Rydberg blockade on a 5×5 array, at detuning Δ = 0.5

25 atoms sit on a square grid of spacing 1:
  1  2  3  4  5
  6  7  8  9 10
 11 12 13 14 15
 16 17 18 19 20
 21 22 23 24 25
A radius of 1.6 blockades 72 pairs. No such pair may be doubly excited. In units of half the Rabi frequency, H = −Σ σˣᵢ − Δk on the allowed configurations, where k counts excited atoms and Δ = 0.5. Bound the lowest energy E₀.

Bounds, including those on Hψ/ψ, ⟨k⟩ and the cliques' levels, are rounded outwards (lower ones down, upper ones up). Widths come from the printed bounds.

Keeping the blockade only inside the cliques {1}, {2,3,8}, {4,5,9,10}, {6,7,11,12}, {13}, {14,15,20}, {16,17,21,22}, {18,19,23,24}, {25} enlarges the space, which can only lower the energy. Each clique is then a superatom whose drive grows as √size, with lowest level −(0.5 + √(0.25 + 4×4))/2 > −2.266, −(0.5 + √(0.25 + 4×3))/2 = −2 and −(0.5 + √(0.25 + 4×1))/2 > −1.281, so E₀ ≥ −4×2.266 − 2×2 − 3×1.281 = −16.907.

Off-diagonal elements are ≤ 0, so E₀ ≥ min Hψ/ψ for any ψ > 0 (Barta). The N(k) configurations with k excitations leave at most F(k) atoms free to be excited. Take ψ = 0.7ᵏ. Then Hψ/ψ (last column) is lowest for an excited set that leaves the most free:
k | N | such a set | its free atoms | F | −k/0.7 − 0.5k − 0.7F ≥
0 | 1 | {} | {1…25} | 25 | −17.5
1 | 25 | {1} | {3,4,5,8…25} | 21 | −16.63
2 | 228 | {1,3} | {5,10…25} | 17 | −15.76
3 | 964 | {1,3,5} | {11…25} | 15 | −16.29
4 | 1987 | {1,3,5,11} | {13,14,15,18…25} | 11 | −15.42
5 | 1974 | {1,3,5,11,21} | {13,14,15,18,19,20,23,24,25} | 9 | −15.95
6 | 978 | {1,3,5,11,13,15} | {21…25} | 5 | −15.08
7 | 242 | {1,3,5,11,13,15,21} | {23,24,25} | 3 | −15.6
8 | 27 | {1,3,5,11,13,15,21,23} | {25} | 1 | −16.13
9 | 1 | {1,3,5,11,13,15,21,23,25} | {} | 0 | −17.36
So this ψ gives E₀ ≥ −17.50. From above, ψ = 0.6ᵏ weights the rows by N×0.36ᵏ ≈ 1, 9, 29.5, 45.0, 33.4, 11.9, 2.13, 0.190, 0.00762, 0.000102. The unrounded weights give ⟨k⟩ ≥ 3.105, so E₀ ≤ −(0.5 + 2/0.6)⟨k⟩ ≤ −11.90.

Now let ψ be any function of k. Barta gives E₀ ≥ −15.68 if every ratio r(k) = ψ(k+1)/ψ(k) has F(k)r(k) ≤ 15.68 − 0.5k − k/r(k−1). Rounding each down:
  r(0) = 15.68/25 → 0.6272
  r(1) = (15.68 − 0.5 − 1/0.6272)/21 → 0.64693
  r(2) = (15.68 − 1 − 2/0.64693)/17 → 0.68167
  r(3) = (15.68 − 1.5 − 3/0.68167)/15 → 0.65193
  r(4) = (15.68 − 2 − 4/0.65193)/11 → 0.68585
  r(5) = (15.68 − 2.5 − 5/0.68585)/9 → 0.65441
  r(6) = (15.68 − 3 − 6/0.65441)/5 → 0.70228
  r(7) = (15.68 − 3.5 − 7/0.70228)/3 → 0.73748
  r(8) = (15.68 − 4 − 8/0.73748)/1 → 0.83224
and finally 15.68 − 4.5 − 9/0.83224 ≈ 0.37 ≥ 0. This is a tridiagonal eigenproblem with squared off-diagonals (k+1)F(k) = 25, 42, 51, 60, 55, 54, 35, 24, 9. Rayleigh's upper bound replaces F(k) by its mean (k+1)N(k+1)/N(k), giving 25, 2²×228/25 ≈ 36.5, 3²×964/228 ≈ 38.1, 4²×1987/964 ≈ 33.0, 5²×1974/1987 ≈ 24.8, 6²×978/1974 ≈ 17.8, 7²×242/978 ≈ 12.1, 8²×27/242 ≈ 7.14, 9²×1/27 ≈ 3.00.

Or each excited atom brings its own factor:
atoms | neighbours | factor | true occupation ≈
1, 5, 21, 25 | 1: {2,6,7} | 0.86 | 0.42
2, 4, 6, 10, 16, 20, 22, 24 | 2: {1,3,6,7,8} | 0.5 | 0.06
3, 11, 15, 23 | 3: {2,4,7,8,9} | 0.86 | 0.36
7, 9, 17, 19 | 7: {1,2,3,6,8,11,12,13} | 0.31 | 0.01
8, 12, 14, 18 | 8: {2,3,4,7,9,12,13,14} | 0.5 | 0.05
13 | 13: {7,8,9,12,14,17,18,19} | 0.86 | 0.30
Of the 6427 configurations, none is worse than the first of these three:
  {6,8,10,16,18,20} excited, none free: −3 − 6/0.5 ≥ −15.000
  {3,6,10,13,16,20,23} excited, none free: −3.5 − 3/0.86 − 4/0.5 ≥ −14.989
  {1,8,10,11,18,20,21} excited, none free: −3.5 − 3/0.86 − 4/0.5 ≥ −14.989
So E₀ ≥ −15.000, against −17.50 with one factor.

Barta's and Rayleigh's bounds, each optimized separately, with parameters counted after symmetry and widths relative to the 8.2529 that driving provably gains below −4.5:
  ψ(k), from the two tridiagonal eigenvalues (9 parameters): [−15.6797, −11.9758], 45%
  a factor per excited atom (6 parameters): [−14.9765, −12.6956], 28%
  × a function of k (14 parameters, 0.1 s): [−13.9657, −12.7119], 15%
  × a factor per free atom (19 parameters, 0.2 s): [−13.0694, −12.7477], 3.9%
  × pair factors at distance 2 in the blockade graph (33 parameters, 0.3 s): [−12.8879, −12.7505], 1.7%
  eigenvector (all 6427 configurations): [−12.7530, −12.7529]

Eigenvectors also give E₀ ≥ −11.7999 at Δ = 0.25 and −13.865 at 0.75. By concavity in Δ, the ground state's ⟨k⟩ lies between 4(12.7529 − 11.7999) = 3.812 and 4(13.865 − 12.7529) = 4.4484.